Weighted cluster bounds for the t–J model on a two-dimensional net with triangles, hexagons and two sites per cell at n = 5/6

Spin-½ electrons move on an infinite two-dimensional lattice with sites A and B in each cell, and the operators c are projected so that no site is doubly occupied. Each cell's bonds, with the far end's cell offset in brackets, are of three types:
  α: A–B, A–B(1,1)
  β: A–A(0,1)
  γ: B–B(1,1)
Each site has four bonds.

  H = Σ_bonds [−t T_ij + J(S_i·S_j − (1/4) n_i n_j)],

with T_ij = Σ_σ (c†_iσ c_jσ + h.c.), n_i = n_i↑ + n_i↓ and S_i the spin at i. Here t = 1 and J = 0.2. There are n = 5/6 electrons per site, or 5/3 per cell, and e is the ground-state energy per site. How well do clusters of 2 to 10 sites bound e from below?

Bounds are rounded outwards (lower ones down, upper ones up), and a tiny safety margin can shift even round values. Unless stated otherwise, gaps and percentages come from the printed numbers.

Single bonds. Sharing each site's terms equally among its bonds writes H − μ Σ n_i, with μ = 3.2, as a sum of two-site operators h.
  α, 2 per cell (1 = A, 2 = B): h = −T_12 + 0.2 S_1·S_2 − 0.05 n_1 n_2 − 0.8(n_1 + n_2). With N = 0 to 2 electrons the lowest levels are 0, −1.8 and −1.8.
  β, 1 per cell (1 = A, 2 = A): the same h as α.
  γ, 1 per cell (1 = B, 2 = B): the same h as α.
A cell has ⟨Σ n_i⟩ = 5/3, so e ≥ [2 × (−1.8) − 1.8 − 1.8 + 3.2 × 5/3]/2 ≥ −0.9334.

Upper bounds come from trial states. Uncorrelated sites, filled at random, have energy −5/72. A Fermi sea with one fixed spin direction on each site in a doubled cell (a net spin of 0.17 per site, densities that differ by up to 0.13 on equivalent sites) gives e ≤ −0.4416. Separate strips holding 11/12 of the bonds, in matrix-product states of bond dimension 120, give e ≤ −0.6221. A gap is the distance from a lower bound to −0.6221, relative to the energy −5/72 + 0.6221 ≈ 0.5527 gained over the uncorrelated sites.

Anderson's clusters. Averaging a ground state over the lattice's symmetries keeps its energy and gives equivalent terms equal means. So if a cluster operator h has the same total coefficient, for each type of term, as one cell of H − μ Σ n_i, then 2e − (5/3)μ = ⟨h⟩, which is at least the lowest level λ of h over all sectors of particle number and Sᶻ. Each bound has its own best μ, and a cluster's means refer to a mixture of the lowest states of h with the right density. Several clusters (I, II, …) may share h, and then their λ add. In equal sharing, each of them counts once for every symmetric copy that it has per cell. The table gives the lower bound on e when each total is shared equally, and when the shares are optimized. Sites are named by position, so B10 is site B of cell (1,0).
row | sites | shape | bonds | largest sector | equal weights | optimized | gap | seconds
(a) | A00 B00 B11; A00 B00 A01 | triangle; path | 2α 1γ; 1α 1β | 6 | −1.0639 | −0.8592 | 43% | <0.1
(b) | A00 B00 A01 B11 | triangle, one dangling site | 2α 1β 1γ | 12 | −0.8863 | −0.8345 | 38% | <0.1
(c) | A00 B00 A01 B01 B11 | triangle, two dangling sites | 3α 1β 1γ | 30 | −0.9288 | −0.8290 | 37% | <0.1
(d) | A00 A01 B01 A02 B12 | triangle, two dangling sites | 2α 2β 1γ | 30 | −0.9660 | −0.8292 | 37% | <0.1
(e) | A00 B00 A01 B01 B11 B12 | two triangles | 4α 1β 2γ | 90 | −0.8136 | −0.8136 | 35% | <0.1
(f) | A00 B00 A01 A11 B11 B22 | two triangles, one dangling site | 4α 1β 2γ | 90 | −0.8686 | −0.7825 | 29% | 0.2
(g) | A00 B00 A01 B01 A11 B11 B12 | two triangles, one dangling site | 5α 1β 2γ | 210 | −0.8696 | −0.7876 | 30% | 0.3
(h) | A00 B00 A10 A11 B11 A12 B22 | two triangles, two dangling sites | 4α 2β 2γ | 210 | −0.8588 | −0.7533 | 24% | 0.4
(i) | A00 B00 A01 B01 A11 B11 A12 B12 | two triangles, 6-ring | 6α 2β 2γ | 560 | −0.8075 | −0.7733 | 27% | 0.4
(j) | A00 B00 A10 A11 B11 A22 B22 B33 | three triangles, one dangling site | 6α 1β 3γ | 560 | −0.8583 | −0.7602 | 25% | 0.6
(k) | A00 B00 A01 B01 A11 B11 A12 B12 B22 | three triangles, 6-ring | 7α 2β 3γ | 1680 | −0.7802 | −0.7481 | 23% | 3
(l) | A00 B00 A10 A11 B11 A12 A22 B22 B33 | three triangles, two dangling sites | 6α 2β 3γ | 1680 | −0.8191 | −0.7295 | 19% | 1
(m) | A00 B00 A01 B01 A11 B11 A12 B12 B22 B23 | four triangles, 6-ring | 8α 2β 4γ | 4200 | −0.7751 | −0.7416 | 22% | 2
(n) | A00 B00 A10 A11 B11 A22 B22 A33 B33 B44 | four triangles, one dangling site | 8α 1β 4γ | 4200 | −0.8927 | −0.7577 | 25% | 28
With equal weights (c), (d), (g), (h), (j), (l) and (n) each lose to some smaller cluster. Optimized, (h) with 7 sites beats every equal-weight row. At equal size, optimized (l) beats (k) despite having fewer bonds.

Number the sites as listed, from 1. Row (a) has bonds α 12 13, γ 23 in I and α 12, β 13 in II. Its optimized weights, at μ = 3.65, round to
  h on I = −0.61(T_12 + T_13)/2 − T_23 + 0.38(S_1·S_2 + S_1·S_3)/2 + 0.2 S_2·S_3 − 0.23(n_1 n_2 + n_1 n_3)/2 − 0.05 n_2 n_3 − 0.42 n_1 − 2.22(n_2 + n_3)/2.
  h on II = −1.39 T_12 − T_13 + 0.02 S_1·S_2 + 0.2 S_1·S_3 + 0.13 n_1 n_2 − 0.05 n_1 n_3 − 2.42 n_1 − 0.81 n_3 − 1.43 n_2.
With 0, 1, 2, … electrons the lowest levels are about 0.00, −2.21, −3.073, −3.070 on I; 0.00, −3.65, −4.730, −4.730 on II. The proved minima give e ≥ [−3.0726 − 4.7304 + 3.65 × 5/3]/2 ≥ −0.8599. A separate certificate, not shown, has less rounded coefficients, and its own minima over all particle numbers give −0.8592.

Row (b) has bonds α 12 14, β 13, γ 24. Its optimized weights, at μ = 3.51, round to
  h = −2(T_12 + T_14)/2 − T_13 − T_24 + 0.4(S_1·S_2 + S_1·S_4)/2 + 0.2 S_1·S_3 + 0.2 S_2·S_4 − 0.1(n_1 n_2 + n_1 n_4)/2 − 0.05 n_1 n_3 − 0.05 n_2 n_4 − 2.71 n_1 − 0.8 n_3 − 3.51(n_2 + n_4)/2.
The levels are about 0.00, −4.29, −6.73, −7.518, −7.520. The proved minimum gives e ≥ [−7.5201 + 3.51 × 5/3]/2 ≥ −0.8351. A separate certificate with less rounded coefficients gives −0.8345.

Row (c) has bonds α 12 15 34, β 13, γ 25. Its optimized weights, at μ = 3.47, round to
  h = −1.29(T_12 + T_15)/2 − 0.71 T_34 − T_13 − T_25 + 0.46(S_1·S_2 + S_1·S_5)/2 − 0.06 S_3·S_4 + 0.2 S_1·S_3 + 0.2 S_2·S_5 − 0.33(n_1 n_2 + n_1 n_5)/2 + 0.23 n_3 n_4 − 0.05 n_1 n_3 − 0.05 n_2 n_5 − 1.73 n_1 − 1.74 n_3 − 2.58(n_2 + n_5)/2 − 0.89 n_4.
The levels are about 0.00, −3.30, −5.71, −7.12, −7.443, −7.443. The proved minimum gives e ≥ [−7.4431 + 3.47 × 5/3]/2 ≥ −0.8299. A separate certificate with less rounded coefficients gives −0.8290.

Row (i) has bonds α 12 16 34 38 56 78, β 13 57, γ 26 48. In its certificate, at μ = 2.85, h is the sum over rows of the coefficient times the average of the operators.
operators | equal share | mean at equal shares (uncertified) | optimized coefficient, rounded
T_ij on α bonds, total −2:
  T_12, T_34 | 1/3 | 0.37 | −0.6
  T_16, T_38 | 1/3 | 0.40 | −0.76
  T_56, T_78 | 1/3 | 0.20 | −0.64
T_ij on β bonds, total −1:
  T_13 | 1/2 | 0.42 | −0.61
  T_57 | 1/2 | 0.12 | −0.39
S_i·S_j on α bonds, total 0.4:
  S_1·S_2, S_3·S_4 | 1/3 | −0.16 | 0.12
  S_1·S_6, S_3·S_8 | 1/3 | −0.13 | 0.17
  S_5·S_6, S_7·S_8 | 1/3 | −0.08 | 0.11
n_i n_j on α bonds, total −0.1:
  n_1 n_2, n_3 n_4 | 1/3 | 0.60 | −0.29
  n_1 n_6, n_3 n_8 | 1/3 | 0.57 | −0.06
  n_5 n_6, n_7 n_8 | 1/3 | 0.74 | 0.25
S_i·S_j on β bonds, total 0.2:
  S_1·S_3 | 1/2 | −0.07 | 0.23
  S_5·S_7 | 1/2 | −0.63 | −0.03
n_i n_j on β bonds, total −0.05:
  n_1 n_3 | 1/2 | 0.54 | 0.19
  n_5 n_7 | 1/2 | 0.87 | −0.24
n_i on A, total −2.85:
  n_1, n_3 | 1/2 | 0.76 | −1.96
  n_5, n_7 | 1/2 | 0.93 | −0.89
n_i on B, total −2.85:
  n_2, n_4 | 1/2 | 0.84 | −0.9
  n_6, n_8 | 1/2 | 0.80 | −1.95
The terms that leave no choice add −(T_26 + T_48)/2 + 0.2(S_2·S_6 + S_4·S_8)/2 − 0.05(n_2 n_6 + n_4 n_8)/2.
The levels are about 0.00, −1.96, −3.56, −4.72, −5.47, −6.07, −6.296, −6.298, −6.25. The proved minimum gives e ≥ [−6.2976 + 2.85 × 5/3]/2 = −0.7738. A separate certificate with less rounded coefficients gives −0.7733. Equal weights let ⟨S_1·S_3⟩ exceed ⟨S_5·S_7⟩ by 0.56, and the optimum brings both to about −0.27.

Reweighting (i) gains 0.0342, or 18% of its gap at equal weights. By the unrounded bounds of separate runs, reweighting only S_i·S_j gives 77% of that gain, only n_i n_j gives 55%, only n_i gives 55% and only T_ij gives 49%. Reweighting all but S_i·S_j gives 60%, all but n_i n_j gives over 99%, all but n_i gives 99% and all but T_ij gives 99%.

The gap 0.1512 of (i) splits among the terms of H by the difference of their uncertified means:
term | coefficient per site | mean in the bound | in the best trial state | part of the gap
T_ij on α bonds | −1 | 0.2941 | 0.2752 | 0.019
T_ij on β bonds | −0.5 | 0.2975 | 0.1299 | 0.084
T_ij on γ bonds | −0.5 | 0.3387 | 0.2955 | 0.022
S_i·S_j on α bonds | 0.2 | −0.1296 | −0.2445 | −0.023
S_i·S_j on β bonds | 0.1 | −0.2747 | −0.0999 | 0.017
S_i·S_j on γ bonds | 0.1 | −0.4051 | −0.0749 | 0.033
Three smaller terms, not listed, make up −0.001.

Result: −0.7295 ≤ e ≤ −0.6221, a gap of 19%. The lower bound comes from row (l), by a separate certificate that is not shown. The best mean-field energy found, −0.4416, is too high by 0.1805 to 0.2879.